Building a superpotential for a string-breaking potential for bottomonium, one function at a time

In the continuum in three dimensions, H = −0.2∇² + V(r), in GeV and GeV⁻¹, for two quarks of mass 5, with V(r) = −0.5/r + 2(1 − e^(−0.1r)). Bound the lowest level E with ℓ = 0 and with ℓ = 1 by factorizing H. Errors are relative to the binding energy below V(∞) = 2.

Bounds are rounded outwards (lower ones down, upper ones up). Errors come from the printed numbers, unless stated otherwise.

For ℓ = 0 and any φ(r), let A = d/dr − 1/r + φ. On reduced radial functions H = 0.2A†A + L, where L = V + 0.2(φ′ + 2φ/r − φ²), so E ≥ inf L (Barta), as A†A ≥ 0. If the solution of Au = 0 has a finite norm and energy, it gives the upper bound ⟨L⟩. Maximizing inf L is a convex problem. Of 27 candidate terms, each step adds the one that does best and can be rounded and proved in interval arithmetic, with near ties going to the shorter formula. A few of the others, picked by rank, are compared with it, using unrounded and uncertified optima. The tables give each step's bounds, L at a few radii, and the time to round and prove the lower bound. Errors are measured from the middle of the node count's interval.

1. Alone, a constant leaves an error of 2.7%. Using 1/(2 + r) instead would make it 3.0 times as large, and using e^(−0.5r) instead would make it 3.6 times as large. With φ = 1.5, L = 0.1/r + 1.55 − 2e^(−0.1r) ≥ −0.173, tightest at r ≈ 0.73. Here u = r exp(−1.5r).
2. Adding r/√(4 + r²) removes 92% of the error. That gain would be 97% as large with e^(−0.5r), 76% with r e^(−0.25r²) and under 1% with 1/r. With φ = 1.252 + 0.61r/√(4 + r²), L = 0.0008/r + 1.6864992 − 2e^(−0.1r) + 0.366/√(4 + r²) − 0.305488r/√(4 + r²) − 0.07442r²/(4 + r²) − 0.122r²/(4 + r²)^(3/2) ≥ −0.1212, tightest at r ≈ 1.0. Here u = r exp(−1.252r − 0.61√(4 + r²)).
3. Adding r e^(−0.25r²) removes 89% of the error. That gain would be 77% as large with r/(4 + r²), 31% with e^(−r) and 1.3% with 1/r. With φ = 1.258 + 0.84r/√(4 + r²) − 0.1232r e^(−0.25r²), φ′ = 3.36/(4 + r²)^(3/2) + 0.0616(r² − 2)e^(−0.25r²) and L ≥ −0.11714, tightest at r ≈ 0.44 and 1.5.
4. Adding r e^(−2r) removes 76% of the error. That gain would be 96% as large with 1/(0.5 + r). With φ = 1.25 + 0.857r/√(4 + r²) − 0.1285r e^(−0.25r²) + 0.0275r e^(−2r), φ′ = 3.428/(4 + r²)^(3/2) + 0.06425(r² − 2)e^(−0.25r²) + 0.0275(1 − 2r)e^(−2r) and L ≥ −0.11677, tightest at r ≈ 0.29, 0.92 and 2.0.

A validated node count gives −0.11665140 < E < −0.11665139.
step | lower | error | upper | error | L(0.1) | L(0.45) | L(0.87) | L(1.5) | L(3) | time
1 | −0.173 | 2.7% | −0.1126 | 0.19% | 0.570 | −0.140 | −0.168 | −0.105 | 0.102 | 6 ms
2 | −0.1212 | 0.21% | −0.11640 | 0.012% | −0.1184 | −0.1187 | −0.1207 | −0.1156 | −0.0225 | 40 ms
3 | −0.11714 | 0.023% | −0.1166486 | 0.00013% | −0.1018 | −0.11712 | −0.11693 | −0.11713 | −0.1049 | 50 ms
4 | −0.11677 | 0.0056% | −0.1166495 | 0.000090% | −0.11653 | −0.11673 | −0.11676 | −0.11662 | −0.10722 | 0.1 s

Refitting without one term multiplies the final unrounded error by ∞ (a constant), 120 (r/√(4 + r²)), 34 (r e^(−0.25r²)) and 4.3 (r e^(−2r)). At step 3 the dual optimum (uncertified), the lowest-energy distribution that these terms can't rule out, puts probabilities 0.5199 and 0.4801 at r ≈ 0.4355 and 1.496. Its ⟨r⟩ ≈ 0.945 and ⟨V⟩ ≈ −0.580 compare with the true 0.947 and −0.580.

For ℓ = 1, L = V + 0.2(φ′ + 4φ/r − φ²).

1. Alone, a constant leaves an error of 3.2%. Using 1/(5 + r) instead would make it 1.7 times as large, and using e^(−0.2r) instead would make it 1.9 times as large. With φ = 1.2, L = 0.46/r + 1.712 − 2e^(−0.1r) ≥ 0.294, tightest at r ≈ 1.6. Here u = r² exp(−1.2r).
2. Adding e^(−0.2r) removes 98% of the error. That gain would be 99% as large with r/√(25 + r²). With φ = 2.473 − 1.804e^(−0.2r), L = 1.4784/r + 0.7768542 − 2e^(−0.1r) − 1.4432e^(−0.2r)/r + 1.8566768e^(−0.2r) − 0.6508832e^(−0.4r) ≥ 0.34648, tightest at r ≈ 1.4 and 3.8. Here u = r² exp(−2.473r − 9.02e^(−0.2r)).
3. Adding r/√(1 + r²) removes 87% of the error. That gain would be 99% as large with r/(4 + r²). With φ = 2.403 − 1.7762e^(−0.2r) + 0.0555r/√(1 + r²), L = 1.4224/r + 0.8451182 − 2e^(−0.1r) − 1.42096e^(−0.2r)/r + 1.77833144e^(−0.2r) + 0.0555/√(1 + r²) − 0.0533466r/√(1 + r²) − 0.630977288e^(−0.4r) + 0.03943164r e^(−0.2r)/√(1 + r²) − 0.00061605r²/(1 + r²) − 0.0111r²/(1 + r²)^(3/2) ≥ 0.34733, tightest at r ≈ 1.5 and 3.1.

A validated node count gives 0.34745412 < E < 0.34745413.
step | lower | error | upper | error | L(0.5) | L(1.2) | L(1.8) | L(2.7) | L(4) | time
1 | 0.294 | 3.2% | 0.3573 | 0.60% | 0.730 | 0.321 | 0.297 | 0.356 | 0.486 | 6 ms
2 | 0.34648 | 0.059% | 0.3474593 | 0.00031% | 0.3666 | 0.34672 | 0.34681 | 0.34710 | 0.34654 | 20 ms
3 | 0.34733 | 0.0075% | 0.347454211 | 5.2×10⁻⁶% | 0.34811 | 0.34740 | 0.34739 | 0.34739 | 0.34790 | 80 ms

At step 3 the dual optimum (uncertified), the lowest-energy distribution that these terms can't rule out, puts probabilities 0.0085, 0.7015 and 0.2900 at r ≈ 0.239, 1.44 and 3.15. Its ⟨r⟩ ≈ 1.93 and ⟨V⟩ ≈ 0.0379 compare with the true 1.93 and 0.0388.

These factorizations alone put the excitation energy between 0.46397 and 0.46423.